Weighted clusters for the spin-1 Heisenberg model on the triangle-decorated hexagonal close-packed lattice, J = (1, −1, 1, 0.4)

Spins 1 sit on the infinite hexagonal close-packed lattice with an extra site joined to both ends of every bond. Its 3D cell has 14 sites (A1, A2, B1 to B6, C1 to C6), and A1(1,0,0) is A1 shifted by (1,0,0) cells. Each cell's 36 bonds form four symmetry classes:
class 1, J₁ = 1: A1–A1(1,0,0), A1–A1(0,1,0), A1–A1(1,1,0), A2–A2(1,0,0), A2–A2(0,1,0), A2–A2(1,1,0) (original bonds, making sheets)
class 2, J₂ = −1: A1–B1, A1–B1(1,1,0), A1–B5, A1–B5(1,0,0), A1–B6, A1–B6(0,−1,0), A2–B2, A2–B2(0,−1,0), A2–B3, A2–B3(−1,0,0), A2–B4, A2–B4(−1,−1,0) (making sheets)
class 3, J₃ = 1: A1–A2, A1–A2(−1,0,0), A1–A2(0,1,0), A1–A2(0,0,−1), A1–A2(−1,0,−1), A1–A2(0,1,−1) (original bonds, making a connected net)
class 4, J₄ = 0.4: A1–C1(−1,0,−1), A1–C2, A1–C3(0,1,−1), A1–C4(0,0,−1), A1–C5(−1,0,0), A1–C6, A2–C1, A2–C2(0,−1,0), A2–C3, A2–C4, A2–C5, A2–C6 (making a connected net)
H = Σ J Sᵢ·Sⱼ counts each bond once, with ħ = 1. Bound the ground-state energy per site, e.

Bounds are rounded outwards (lower ones down, upper ones up). Gaps and percentages come from the printed numbers.

Let c₁, c₂, c₃, c₄ be the means of ⟨S·S⟩ over each class. Then e = (3/7)c₁ − (6/7)c₂ + (3/7)c₃ + (12/35)c₄. Adding angular momenta shows −c₂ ≥ −1 on a bond, 6c₄ ≥ −7 on a six-arm star (A1, C2, C6, C4(0,0,−1), C5(−1,0,0), C1(−1,0,−1), C3(0,1,−1)) and 3c₁ + 3c₃ ≥ −4 on a tetrahedron (A1, A2, A2(−1,0,0), A2(0,1,0)). Multiplying by 6/7, 2/35 and 1/7 and summing gives e ≥ −1.8286.

Any state bounds e from above. These repeat a unit along the given cell vectors, perhaps with commuting or disjoint gates on top, so that interval arithmetic can evaluate them on the infinite lattice.
optimized unit | repeated by | e ≤
28 unentangled spins | (1,2,0) (1,0,0) (0,0,1) | −0.9495
28 spins with 72 commuting gates exp(−iθSᶻSᶻ), one a bond, in local axes | (1,2,0) (1,0,0) (0,0,1) | −0.9771
one 10-site and 18 1-site clusters | (1,2,0) (1,0,0) (0,0,1) | −0.9574
one 10-site and 18 1-site clusters joined by two 3-site gates | (1,2,0) (1,0,0) (0,0,1) | −0.9616

For Anderson's cluster bound, spread one cell's total couplings, 6 for c₁, −12 for c₂, 6 for c₃ and 4.8 for c₄, over the matching terms in a cluster, to make an operator W. Averaged over its symmetry copies, ⟨W⟩ = 14e in the ground state, so e ≥ λ/14 for its lowest eigenvalue λ. The weights can be tuned, and other terms added with weights that cancel over equivalent places, since neither changes that average. These are four of 15 clusters tried with tuned weights, each the best trade-off of bound and simplicity in its size range, except III, picked as a weaker contrast:
I, a class-4 bond with five of its 23 neighbours: A1, C1(−1,0,−1), A2(−1,0,−1), A1(−1,0,0), A1(−1,−1,0), B1, B5
II, a tetrahedron with four of its 67 neighbours: A1, A2, A2(−1,0,0), A2(0,1,0), A1(0,0,1), C5(−1,0,0), C6, B3(−1,0,0)
III, a class-1 triangle with five of its 56 neighbours: A1, A1(1,0,0), A1(0,−1,0), B6(0,−1,0), A2, A2(0,0,−1), C5, C1(0,0,−1)
IV, a tetrahedron with six of its 67 neighbours: A1, A2, A2(−1,0,0), A2(0,1,0), C2, C6, C5(−1,0,0), B2, B3(−1,0,0), B4(−1,0,0)

The table has certified lower bounds on e, with the number of free weights in brackets. The gap is from a row's best bound to the best trial state's energy, relative to that energy's magnitude, 0.9771.
cluster | sites | bonds by class | equal weights | tuned weights | added pair terms | added four-site terms | gap | seconds
I | 7 | 3+4+3+2 | −1.3138 | −1.2326 (4) | −1.2189 (8) | −1.2136 (14) | 24% | 0.6
II | 8 | 3+2+6+4 | −1.6135 | −1.2104 (5) | −1.1958 (14) | −1.1912 (39) | 22% | 3
III | 8 | 3+2+6+4 | −1.7042 | −1.2404 (3) | −1.2054 (6) | −1.1977 (9) | 23% | 1
IV | 10 | 3+6+3+6 | −1.1700 | −1.1675 (1) | −1.1601 (2) | not run | 19% | 26
On IV, tuned weights close 1.3% of the gap from −1.1700 and added pair terms 3.8%.

Number the sites of IV from 1 to 10. Each row's terms share its weight evenly.
for | terms | equal weight | mean in a ground state of that W | tuned weight
c₁ | 2–3, 2–4, 3–4 | 6 | −0.124 | 6
c₂ | 2–8, 2–9, 3–9, 3–10, 4–8, 4–10 | −12 | 0.671 | −12
c₃ | 1–2, 1–3, 1–4 | 6 | −0.753 | 6
c₄ | 1–5, 1–6, 1–7 | 2.4 | −0.338 | 2.6
c₄ | 2–6, 3–7, 4–5 | 2.4 | −0.936 | 2.2
Equal weights let c₄ be −0.936 on 2–6 but −0.338 on the equivalent 1–5. Tuning gives these two terms the weights 0.73 and 0.87, and both means become −0.622 in a mixture of the tuned W's lowest states. For total Sᶻ = 3, 4, 5, 6, 7, W's lowest levels are −16.3446, −16.3446, −16.3446, −16.0094, −15.3550, and no other sector goes below the least of them. With these rounded weights, interval Cholesky factorization proves W ≥ −16.3446, so e ≥ −1.1675.

That optimum still tells apart operators that the lattice makes equivalent. Added terms equalize the set below.
added terms | mean beforehand | weight
(S·S)² on 1–5, 1–6, 1–7 | 1.564 | 0.3
(S·S)² on 2–6, 3–7, 4–5 | 1.188 | −0.3
The five earlier weights are now 6, −12, 6, 2.9, 1.9. With this rounding, W ≥ −16.2468, so e ≥ −1.1605, a gain of 0.007. The table's −1.1601 comes from a separate certificate, with the weights tuned to seven decimals.

The best lower bound is the table's entry for IV with added pair terms, whose certificate isn't printed. So −1.1601 ≤ e ≤ −0.9771, which is 0.0276 to 0.2106 below the unentangled state's −0.9495.
uncertified mean | optimum of cluster IV | best trial state | difference × coefficient in e
c₁ | −0.2132 | 0.3926 | 0.2596
c₂ | 0.6500 | 0.8152 | −0.1416
c₃ | −0.6915 | −0.7004 | −0.0038
c₄ | −0.6276 | −0.4273 | 0.0687
The last column adds up to 0.1829, which differs from cluster IV's gap of 0.1830 owing to rounding.

Retuning cluster II, without added terms, at other values of J₂ gives these bounds, beside its uncertified means:
J₂ | e ≥ | c₁ | c₂ | c₃ | c₄
−1.75 | −1.7056 | 0.54 | 0.88 | −1.01 | −0.54
−1.5 | −1.5234 | 0.32 | 0.82 | −0.93 | −0.59
−1.25 | −1.3547 | −0.03 | 0.73 | −0.77 | −0.66
−0.75 | −1.0790 | −0.61 | 0.57 | −0.38 | −0.83
−0.5 | −0.9605 | −0.69 | 0.54 | −0.30 | −0.89
0 | −0.7510 | −0.74 | 0.16 | −0.24 | −0.96
Used as a trial state at another J₂, the original ground state has energy e + ((6/7)c₂)(J₂ + 1), which can't be below that row's bound. Since e ≤ −0.9771, J₂ = 0 gives c₂ ≥ (−0.7510 + 0.9771)/(6/7) ≥ 0.263.